Boundary terms in a cluster bound for the t–J model on a chain with triangles, four-rings and five sites per cell at n = 9/10

Spin-½ electrons move on an infinite one-dimensional lattice with sites A, B, C, D and E in each cell, and the operators c are projected so that no site is doubly occupied. Each cell's bonds, with the far end's cell offset in brackets, are of four types:
  α: A–B
  β: A–D, B–D, D–A(1), D–B(1)
  γ: A–E, B–C
  δ: C–E
Coordination numbers are 4 for A, B and D, and 2 for C and E.

  H = Σ_bonds [−t T_ij + J(S_i·S_j − (1/4) n_i n_j)],

with T_ij = Σ_σ (c†_iσ c_jσ + h.c.), n_i = n_i↑ + n_i↓ and S_i the spin at i. Here t = 1 and J = 1. There are n = 9/10 electrons per site, or 9/2 per cell, and e is the ground-state energy per site.

Take the cluster A0 B0 D0 A1 B1 C1 D1 E1, with sites numbered 1 to 8 in that order. Sites are named by position, so B1 is site B of cell 1. Which equalities between the means of equivalent operators raise its lower bound on e most, starting from equal weights?

Bounds are rounded outwards (lower ones down, upper ones up). Gaps and percentages come from the printed numbers.

Averaging a ground state over the lattice's symmetries keeps its energy and gives equivalent terms equal means. The equivalent sites are A ~ B and C ~ E. So if a cluster operator h has the same total coefficient, for each type of term, as one cell of H − μ Σ n_i, then 5e − 4.5μ = ⟨h⟩, which is at least the lowest level λ of h over all sectors of particle number and Sᶻ. Each bound has its own best μ, and a cluster's means refer to a mixture of the lowest states of h with the right density. The cluster has the bonds α 12 45, β 13 23 34 35 47 57, γ 48 56, δ 68. Equal weights give
  h = −0.5(T_12 + T_45) − (2/3)(T_13 + T_23 + T_34 + T_35 + T_47 + T_57) − (T_48 + T_56 + T_68) + 0.5(S_1·S_2 + S_4·S_5) − 0.125(n_1 n_2 + n_4 n_5) + (2/3)(S_1·S_3 + S_2·S_3 + S_3·S_4 + S_3·S_5 + S_4·S_7 + S_5·S_7) − (1/6)(n_1 n_3 + n_2 n_3 + n_3 n_4 + n_3 n_5 + n_4 n_7 + n_5 n_7) + (S_4·S_8 + S_5·S_6 + S_6·S_8) − 0.25(n_4 n_8 + n_5 n_6 + n_6 n_8) − μ[0.5(n_1 + n_2 + n_3 + n_4 + n_5 + n_7) + (n_6 + n_8)],
and e ≥ −1.0652 at μ ≈ 1.72. The largest sector has 560 states. Some of the means that should agree are (uncertified)
  T_12 0.501, T_45 0.112;
  S_1·S_2 −0.366, S_4·S_5 −0.292;
  n_1 n_2 0.499, n_4 n_5 0.852;
  T_13 0.550, T_34 0.276, T_47 0.063;
  S_1·S_3 −0.188, S_3·S_4 −0.073, S_4·S_7 −0.098;
  n_1 n_3 0.442, n_3 n_4 0.618, n_4 n_7 0.900;
  n_1 0.750, n_4 0.926;
  n_3 0.692, n_7 0.974.

Upper bounds come from trial states. Uncorrelated sites, filled at random, have energy −0.324. A Fermi sea with one fixed spin direction on each site in a doubled cell (a net spin of 0.08 per site, densities that differ by up to 0.38 on equivalent sites) gives e ≤ −0.6982. Matrix-product states of bond dimension 16, 40 and 100 give e ≤ −0.9824, −0.9874 and −0.9889. A gap is the distance from a lower bound to −0.9889, relative to the energy −0.324 + 0.9889 = 0.6649 gained over the uncorrelated sites.

If operators F and G are equivalent in the lattice, a multiple of F − G may be added to h, and the best one forces ⟨F⟩ = ⟨G⟩. Below, operators are averaged over the permutations generated by (4 5)(6 8) and (1 2). We write S_ij = ½ c†_i σ c_j + h.c. (σ being the Pauli matrices). For the five types of operator whose means disagree most, among simple ones on up to three orbitals, imposing just the most violated relation gives
  n_4 n_5 n_7 − n_1 n_2 n_3, with mean 0.635: e ≥ −1.0483;
  n_1 T_23 − n_4 T_57, with mean 0.487: e ≥ −1.0433;
  T_13 − T_47, with mean 0.487: e ≥ −1.0433;
  n_4 n_7 − n_1 n_3, with mean 0.458: e ≥ −1.0460;
  n_3 T_12 − n_3 T_45, with mean 0.389: e ≥ −1.0538.
Each step below makes such trials and keeps the best, reoptimizing all coefficients. An arrow is a translation, and ~ another symmetry.
step | F | G | their sites | ⟨F⟩, ⟨G⟩ before | both after | lower bound | its rise as a share of the starting gap
1 | n_1 T_23 | n_4 T_57 | A0 B0 D0 → A1 B1 D1 | 0.550, 0.063 | 0.301 | −1.0433 | 29%
2 | S_4·S_5 | S_1·S_2 | A1 B1 → A0 B0 | −0.268, −0.553 | −0.279 | −1.0412 | 2.8%
3 | S_3·S_4 | S_1·S_3 | D0 A1 ~ A0 D0 | −0.081, −0.223 | −0.158 | −1.0207 | 27%
4 | n_1 n_2 | n_4 n_5 | A0 B0 → A1 B1 | 0.764, 0.660 | 0.705 | −1.0196 | 1.4%
5 | S_3·S_45 | S_3·S_12 | D0 A1 B1 ~ D0 A0 B0 | −0.135, −0.193 | −0.160 | −1.0163 | 4.3%
6 | n_3 S_4·S_7 | n_7 S_3·S_4 | D0 A1 D1 ~ D1 D0 A1 | −0.127, −0.159 | −0.156 | −1.0143 | 2.6%
7 | T_12 | T_45 | A0 B0 → A1 B1 | 0.287, 0.267 | 0.271 | −1.0137 | 0.8%
8 | n_7 | n_3 | D1 → D0 | 0.828, 0.815 | 0.821 | −1.0136 | 0.1%
9 | n_4 S_1·S_2 | n_1 S_4·S_5 | A1 A0 B0 ~ A0 A1 B1 | −0.193, −0.212 | −0.194 | −1.0133 | 0.4%

Steps 1, 5, 6 and 9 bring in operators that h did not contain. Rounded to three decimals, the final certificate, at μ = 1.157, adds to h
  0.102(n_1 T_23 − n_4 T_57) + 0.632(S_4·S_5 − S_1·S_2) + 1.028(S_3·S_4 − S_1·S_3) + 0.411(n_1 n_2 − n_4 n_5) + 0.66(S_3·S_45 − S_3·S_12) + 0.841(n_3 S_4·S_7 − n_7 S_3·S_4) + 0.109(T_12 − T_45) + 0.183(n_7 − n_3) + 0.146(n_4 S_1·S_2 − n_1 S_4·S_5).
With 0, 1, 2, … electrons the lowest levels are about 0.00, −3.08, −5.90, −7.65, −8.90, −9.98, −10.273, −10.273, −10.273. The proved minimum gives e ≥ [−10.2734 + 1.157 × 4.5]/5 ≥ −1.0134. A separate certificate, not shown, has less rounded coefficients, and its own minimum over all particle numbers gives −1.0133.

Optimizing the weights of H's terms imposes 11 relations and gives −1.0147. Whole families add to that:
family | more relations | lower bound | share of that gap closed
+ n_k S_i·S_j | 19 | −1.0113 | 13%
+ S_k·S_ij | 19 | −1.0127 | 7.8%
+ n_k T_ij | 19 | −1.0144 | 1.2%
+ the families on up to two orbitals together | 3 | −1.0147 | 0%
+ the families on up to three orbitals together | 66 | −1.0101 | 18%
The single families' largest mismatches at the optimized weights are n_7 S_4·S_5 −0.135 against n_3 S_1·S_2 −0.160; S_7·S_45 −0.138 against S_3·S_12 −0.174; n_6 T_38 0.008 against n_6 T_78 0.007.
The families S_i·S_j, T_ij, n_i n_j and n_k n_i n_j, with nine relations in all, gain next to nothing alone and have no row. The last row took 5 s from a warm start, and the nine chosen relations reach 94% of its gain over their starting point.

The gap 0.0212 of the best bound splits among the terms of H by the difference of their uncertified means:
term | coefficient per site | mean in the bound | in the best trial state | part of the gap
T_ij on α bonds | −0.2 | 0.26738 | 0.26269 | 0.001
S_i·S_j on α bonds | 0.2 | −0.24589 | −0.31786 | −0.014
T_ij on β bonds | −0.8 | 0.26394 | 0.25557 | 0.007
S_i·S_j on β bonds | 0.8 | −0.16276 | −0.11091 | 0.041
n_i n_j on β bonds | −0.2 | 0.67267 | 0.67529 | −0.001
T_ij on γ bonds | −0.4 | 0.08101 | 0.07820 | 0.001
S_i·S_j on γ bonds | 0.4 | −0.30604 | −0.35637 | −0.020
T_ij on δ bonds | −0.2 | −0.01758 | −0.01591 | −0.0003
S_i·S_j on δ bonds | 0.2 | −0.55998 | −0.52628 | 0.007
Three smaller terms, not listed, make up −0.0005.

Result: −1.0101 ≤ e ≤ −0.9889, a gap of 3.2%. The lower bound comes from adding the families on up to three orbitals together, by a separate certificate that is not shown. The best mean-field energy found, −0.6982, is too high by 0.2907 to 0.3119.